Quantum Max Cut on a graph with 7 vertices and 14 edges

On 7 qubits, hᵢⱼ = (1 − SWAPᵢⱼ)/2 projects on a singlet. Bound the top eigenvalue λ of Σ hᵢⱼ over the 14 edges 1–2, 1–3, 1–4, 2–3, 2–5, 2–7, 3–4, 3–6, 3–7, 4–5, 4–7, 5–6, 5–7, 6–7.

Bounds are rounded outwards (lower ones down, upper ones up). Percentages come from the printed bounds, and the share of λ that the matching achieves is rounded down.

Any state's score bounds λ from below. A maximum cut, {1,3,5,7} | {2,4,6}, misses 1–3, 3–7, 5–7, and scores 11/2 as a product state. Singlets on the matching 2–7, 3–6, 4–5 leave 1/4 on the other edges, and score 3 + 11/4 = 5.75.

From above, a star of d edges has Σh ≤ (d+1)/2, so the positive parts of 2⟨h⟩ − 1 form a fractional matching. Its dual, yᵢ + yⱼ ≥ 1 with y = 1/2 on every vertex, gives λ ≤ (14 + 3.5)/2 = 8.75.

Squares of Hermitian operators are nonnegative, and expand by h² = h and {hᵢⱼ, hᵢₖ} = (hᵢⱼ + hᵢₖ − hⱼₖ)/2. Images are under (2 4).
  (8 − 4(h₁₂ + h₂₇) − 3(h₂₃ + h₂₅))² = 64 − 28(h₁₂ + h₂₇) − 22.5(h₂₃ + h₂₅) − 6(h₁₃ + h₁₅ + h₃₇ + h₅₇) − 8h₁₇ − 4.5h₃₅, weight 19, 2 images
  (10 − 4(h₁₃ + h₂₃ + h₃₄ + h₃₆) − 5h₃₇)² = 100 − 30(h₁₃ + h₂₃ + h₃₄ + h₃₆) − 35h₃₇ − 8(h₁₂ + h₁₄ + h₁₆ + h₂₄ + h₂₆ + h₄₆) − 10(h₁₇ + h₂₇ + h₄₇ + h₆₇), weight 3
  (2 − (h₂₅ + h₄₅ + h₅₆ + h₅₇))² = 4 − 1.5(h₂₅ + h₄₅ + h₅₆ + h₅₇) − 0.5(h₂₄ + h₂₆ + h₂₇ + h₄₆ + h₄₇ + h₆₇), weight 210
  (8 − 5(h₃₆ + h₅₆) − 3h₆₇)² = 64 − 35(h₃₆ + h₅₆) − 24h₆₇ − 12.5h₃₅ − 7.5(h₃₇ + h₅₇), weight 12
  (5 − 2(h₂₇ + h₃₇ + h₄₇ + h₆₇) − 3h₅₇)² = 25 − 7(h₂₇ + h₃₇ + h₄₇ + h₆₇) − 9h₅₇ − 2(h₂₃ + h₂₄ + h₂₆ + h₃₄ + h₃₆ + h₄₆) − 3(h₂₅ + h₃₅ + h₄₅ + h₅₆), weight 18
  (3 − 2(h₁₂ + h₁₃ + h₂₃))² = 9 − 6(h₁₂ + h₁₃ + h₂₃), weight 40, 2 images
  (3 − 2(h₃₆ + h₃₇ + h₆₇))² = 9 − 6(h₃₆ + h₃₇ + h₆₇), weight 41
The weighted sum is ≥ 0, with constant 2×19×64 + 3×100 + 210×4 + 12×64 + 18×25 + 2×40×9 + 41×9 = 5879. Dropping non-edges, each coefficient of −h should reach 795:
  1–2, 1–4: 19×28 + 3×8 + 40×6 = 796
  1–3: 2×19×6 + 3×30 + 2×40×6 = 798
  2–3, 3–4: 19×22.5 + 3×30 + 18×2 + 40×6 = 793.5, short by 1.5 each
  2–5, 4–5: 19×22.5 + 210×1.5 + 18×3 = 796.5
  2–7, 4–7: 19×28 + 3×10 + 210×0.5 + 18×7 = 793, short by 2 each
  3–6: 3×30 + 12×35 + 18×2 + 41×6 = 792, short by 3
  3–7: 2×19×6 + 3×35 + 12×7.5 + 18×7 + 41×6 = 795
  5–6: 210×1.5 + 12×35 + 18×3 = 789, short by 6
  5–7: 2×19×6 + 210×1.5 + 12×7.5 + 18×9 = 795
  6–7: 3×10 + 210×0.5 + 12×24 + 18×7 + 41×6 = 795
Since h ≤ 1, λ ≤ (5879 + 16)/795 < 7.4151.

Diagonalization certifies 6.99483 ≤ λ ≤ 6.99484. Measured from the lower end, the stars are 25% off and these squares 6.0%. At level k of a hierarchy, a semidefinite program finds the best sum of squares of degree-k polynomials in Paulis or swaps:
  Pauli level 1 (16 moments): λ ≤ 9.6290, 38% off
  swap level 1 (81 moments): λ ≤ 7.0981, 1.5% off
  Pauli level 2 (81 moments): λ ≤ 7.0690, 1.1% off
  swap level 2 (141 moments, 0.5 s): λ ≤ 6.99484, <0.001% off

Uncertified ⟨h⟩ at swap level 1 (in brackets, the top eigenstate), for one edge of each symmetry class: 0.63 (0.57) on 1–2, 0.26 (0.11) on 1–3, 0.48 (0.61) on 2–3, 0.59 (0.64) on 2–5, 0.60 (0.61) on 2–7, 0.67 (0.74) on 3–6, 0.25 (0.04) on 3–7, 0.71 (0.65) on 5–6, 0.14 (0.01) on 5–7, 0.46 (0.56) on 6–7. The relaxation puts 7.704 on the 21 pairs within {1…7}, where a total spin ≥ 1/2 allows (7 − 1)(7 + 3)/8 = 7.5. That constraint alone gives 7.0019, closing 93% of the gap.

Total spin 7/2 scores 0. For each lower total spin S, the top eigenvalue, and its bound from swap level 1 with ⟨hS²⟩ = S(S+1)⟨h⟩ imposed:
  S = 5/2, irrep [6,1], dimension 7 − 1 = 6: 3.339; bound 3.340
  S = 3/2, irrep [5,2], dimension 21 − 7 = 14: 5.665; bound 5.670
  S = 1/2, irrep [4,3], dimension 35 − 21 = 14: 6.995; bound 6.997
Only S = 1/2 has a bound reaching λ.

By the printed squares alone, the matching achieves 5.75/7.4151 ≥ 77.5% of λ.